Quantum Max Cut on a graph with 6 vertices and 8 edges

On 6 qubits, hᵢⱼ = (1 − SWAPᵢⱼ)/2 projects on a singlet. Bound the top eigenvalue λ of Σ hᵢⱼ over the 8 edges 1–2, 1–5, 2–3, 2–4, 3–4, 3–6, 4–5, 5–6.

Bounds are rounded outwards (lower ones down, upper ones up). Percentages come from the printed bounds, and the share of λ that the matching achieves is rounded down.

Any state's score bounds λ from below. A maximum cut, {1,4,6} | {2,3,5}, misses 2–3, and scores 7/2 as a product state. Singlets on the matching 1–5, 2–4, 3–6 leave 1/4 on the other edges, and score 3 + 5/4 = 4.25.

From above, a star of d edges has Σh ≤ (d+1)/2, so the positive parts of 2⟨h⟩ − 1 form a fractional matching. Its dual, yᵢ + yⱼ ≥ 1 with y = 1 on {2,3,5} (0 elsewhere), gives λ ≤ (8 + 3)/2 = 5.5.

Squares of Hermitian operators are nonnegative, and expand by h² = h and {hᵢⱼ, hᵢₖ} = (hᵢⱼ + hᵢₖ − hⱼₖ)/2. Images are under (1 6)(2 3).
  (4 − 3h₁₂ − 2h₁₅)² = 16 − 12h₁₂ − 9h₁₅ − 3h₂₅, weight 6, 2 images
  (4 − 3h₁₂ − h₂₃ − 2h₂₄)² = 16 − 10.5h₁₂ − 4.5h₂₃ − 8h₂₄ − 1.5h₁₃ − 3h₁₄ − h₃₄, weight 19, 2 images
  (7 − 3(h₁₅ + h₅₆) − 4h₄₅)² = 49 − 22.5(h₁₅ + h₅₆) − 28h₄₅ − 6(h₁₄ + h₄₆) − 4.5h₁₆, weight 10
  (3 − 2(h₂₃ + h₂₄ + h₃₄))² = 9 − 6(h₂₃ + h₂₄ + h₃₄), weight 18
The weighted sum is ≥ 0, with constant 2×6×16 + 2×19×16 + 10×49 + 18×9 = 1452. Dropping non-edges, each coefficient of −h should reach 279:
  1–2, 3–6: 6×12 + 19×10.5 = 271.5, short by 7.5 each
  1–5, 5–6: 6×9 + 10×22.5 = 279
  2–3: 2×19×4.5 + 18×6 = 279
  2–4, 3–4: 19×8 + 19×1 + 18×6 = 279
  4–5: 10×28 = 280
Since h ≤ 1, λ ≤ (1452 + 15)/279 < 5.2581.

Diagonalization certifies 4.99999 ≤ λ ≤ 5.00001. Measured from the lower end, the stars are 10% off and these squares 5.2%. At level k of a hierarchy, a semidefinite program finds the best sum of squares of degree-k polynomials in Paulis or swaps:
  Pauli level 1 (9 moments): λ ≤ 6.5880, 32% off
  swap level 1 (34 moments): λ ≤ 5.00001, <0.001% off
  Pauli level 2 (34 moments): λ ≤ 5.00001, <0.001% off
  swap level 2 (43 moments, 0.1 s): λ ≤ 5.00001, <0.001% off

Total spin 3 scores 0. For each lower total spin S, the top eigenvalue, and its bound from swap level 1 with ⟨hS²⟩ = S(S+1)⟨h⟩ imposed:
  S = 2, irrep [5,1], dimension 6 − 1 = 5: 2.5; bound 2.501
  S = 1, irrep [4,2], dimension 15 − 6 = 9: x/2 ≈ 4.111, where x⁴ − 22x³ + 173x² − 572x + 666 = 0; bound 4.168
  S = 0, irrep [3,3], dimension 20 − 15 = 5: 5; bound 5.001
Only S = 0 has a bound reaching λ.

By the printed squares alone, the matching achieves 4.25/5.2581 ≥ 80.8% of λ.